A donor in a prolate valley and a magnetic field

The masses along x, y and z are 1, 1 and 2. In effective atomic units H = ½(p_x + A_x)² + ½(p_y + A_y)² + 0.25p_z² − 1/r, with A = ½(−y, x, 0) for a field B = 1. Enclose E, the lowest level with L_z = m = 0 and odd parity under z → −z, in the 3D continuum.

Bounds are rounded outwards (lower ones down, upper ones up). Gaps and percentages come from the printed numbers.

Without the attraction the spectrum starts at E₀ = 0.5, the lowest Landau level.

Lowering every inverse mass to 0.5 and dropping the harmonic term leaves a Coulomb level with n = 2, so E ≥ −1/(2·0.5·2²) ≥ −0.2500. The kinetic energy contains 0.25(p_x² + p_y² + p_z²) and 0.25(p_x² + p_y²). Each can take part of the charge, as a Coulomb problem in 3 and 2 dimensions with n ≥ 2 and 1/2. Shares in the ratio 2 : 0.125 give E ≥ −1/4.25 ≥ −0.2353. From above, the trial function r e^(−λr) with nℓ = 2p has ⟨H⟩ = 0.35λ² − 0.5λ + 0.375/λ², and λ = 1.3 gives E ≤ 0.1634.

To prove E ≥ ε, show that H − ε has no negative eigenvalue. For a share t of the kinetic energy, write H − ε = [t(p² + λ²)/2 − 1/r] + W. The bracket is diagonal in the Sturmians, which are Coulomb functions with the common exponent λ and ⟨1/r⟩ = 1. Its entries are tλn − 1, with n = radial nodes + ℓ + 1, so only the first few are negative. W is a sum of squares ‖Xψ‖². Projecting each Xψ on a few Sturmians can only lower it, and leaves a finite matrix (Bazley–Fox).

Take t = 0.5, λ = 0.8 and ε = 0.0899, so that W = 0.25|p_x − ip_y − ½i(x − iy)|² + 0.0625(x² + y²) + 0.0001 in this sector, where |X|² means X†X. Drop the last term, which is positive. Let c₁ to c₈ be ψ's coefficients on (nℓ) = 2p, 3p, 4p, 4f, 5p, 5f, 6p, 6f. The bracket is nonnegative on all others, and on these it gives
  −0.2c₁² + 0.2c₂² + 0.6c₃² + 0.6c₄² + c₅² + c₆² + 1.4c₇² + 1.4c₈².
Projected on n ≤ 4, the term in |p_x − ip_y − ½i(x − iy)|² adds
  0.2598(c₁ − 2.806c₂ + 2.869c₃ − 3.064c₄ − 1.267c₅ + 1.765c₆ + 0.2033c₇ − 0.3260c₈)²
  + 0.1181(c₂ − 5.164c₃ + 0.7996c₄ + 4.622c₅ − 5.193c₆ − 1.072c₇ + 1.719c₈)².
The term in x² + y² adds
  0.7324(c₁ − (3/2)c₂ + (3√10/10)c₃ − (2√10/5)c₄ − (√5/10)c₅ + (√5/5)c₆)²
  + 1.282(c₂ − (3√10/5)c₃ + (8√10/35)c₄ + (3√5/5)c₅ − (22√5/35)c₆ − (2√35/35)c₇ + (6√10/35)c₈)².
The sum has the diagonal 0.792, 5.29, 11.2, 4.96, 6.28, 7.67, 1.69, 2.15. Eliminating c₈ down to c₁ gives the pivots 2.15, 1.59, 4.97, 1.66, 3.23, 1.24, 0.694, 0.011. With no negative pivots, E ≥ 0.0899.

Now every square is projected on n ≤ N + 1. The upper bound is Rayleigh–Ritz's on n ≤ N, with its own λ, and both are checked in interval arithmetic.
N | functions | λ | t | lower | upper | gap/binding | seconds, given λ
2 | 1 | 1.5 | 0.23 | 0.111 | 0.164 | 0.14 | 0.03
3 | 2 | 1.8 | 0.17 | 0.1224 | 0.142 | 0.053 | 0.03
4 | 4 | 1.6 | 0.21 | 0.1257 | 0.1321 | 0.017 | 0.03
6 | 9 | 2 | 0.14 | 0.12693 | 0.12745 | 0.0014 | 0.03
8 | 16 | 2 | 0.14 | 0.127051 | 0.127137 | 2.3e-4 | 0.04
11 | 30 | 2.5 | 0.1 | 0.1270735 | 0.1270785 | 1.3e-5 | 0.04
15 | 56 | 3 | 0.074 | 0.12707546 | 0.12707575 | 7.8e-7 | 0.04
The binding energy obeys 0.37292425 ≤ E₀ − E ≤ 0.37292454, and relative gaps use its lower end. The earlier lower bounds fall short of the best upper one by 101% (heaviest mass), 97.2% (split charge) and 10% (the worked projection).

At N = 11 and ε = 0.1270735, W = 0.45|p_x − ip_y − ½i(x − iy)|² + 0.0125(x² + y²) + 0.2p_z² + 0.0104265. Without the term in |p_x − ip_y − ½i(x − iy)|², the bound is 0.027; without x² + y², the bound is 0.106; without p_z², the bound is −0.20.

Keeping only the lowest angular momenta (up to max ℓ + 1 in the projections), at N = 11 and the same λ, with t searched afresh:
max ℓ | its weight in ψ at N = 15 (uncertified) | lower | upper
1 | 0.9805 | 0.1246 | 0.1370
3 | 0.0181 | 0.12686 | 0.1285
5 | 0.0013 | 0.127056 | 0.12722
7 | 9.2e-5 | 0.1270720 | 0.127094

The best Ritz function's moments (uncertified), with the first trial's in brackets, are ⟨1/r⟩ ≈ 0.565 (0.650), ⟨x² + y²⟩ ≈ 1.64 (1.78), ⟨z²⟩ ≈ 3.57 (2.66), ⟨p_x² + p_y²⟩ ≈ 0.622 (0.676) and ⟨p_z²⟩ ≈ 0.706 (1.01).

Varying B:
B | E₀ | binding at least | at most
0.3 | 0.15 | 0.28042 | 0.28043
0.7 | 0.35 | 0.34204 | 0.34205
1 | 0.5 | 0.37292 | 0.37293
1.4 | 0.7 | 0.40439 | 0.40442

The sector's lowest level of H + gp_z² is concave in g, and its slope is the mean ⟨p_z²⟩. So the chords between lower bounds at ±g and E ≤ 0.12707575 enclose that mean.
g | lower at g | lower at −g | mean ≥ | ≤
0.07 | 0.16951916 | 0.06721069 | 0.60 | 0.86
0.007 | 0.13193690 | 0.12204717 | 0.694 | 0.719
0.0008 | 0.12763931 | 0.12650943 | 0.7044 | 0.7079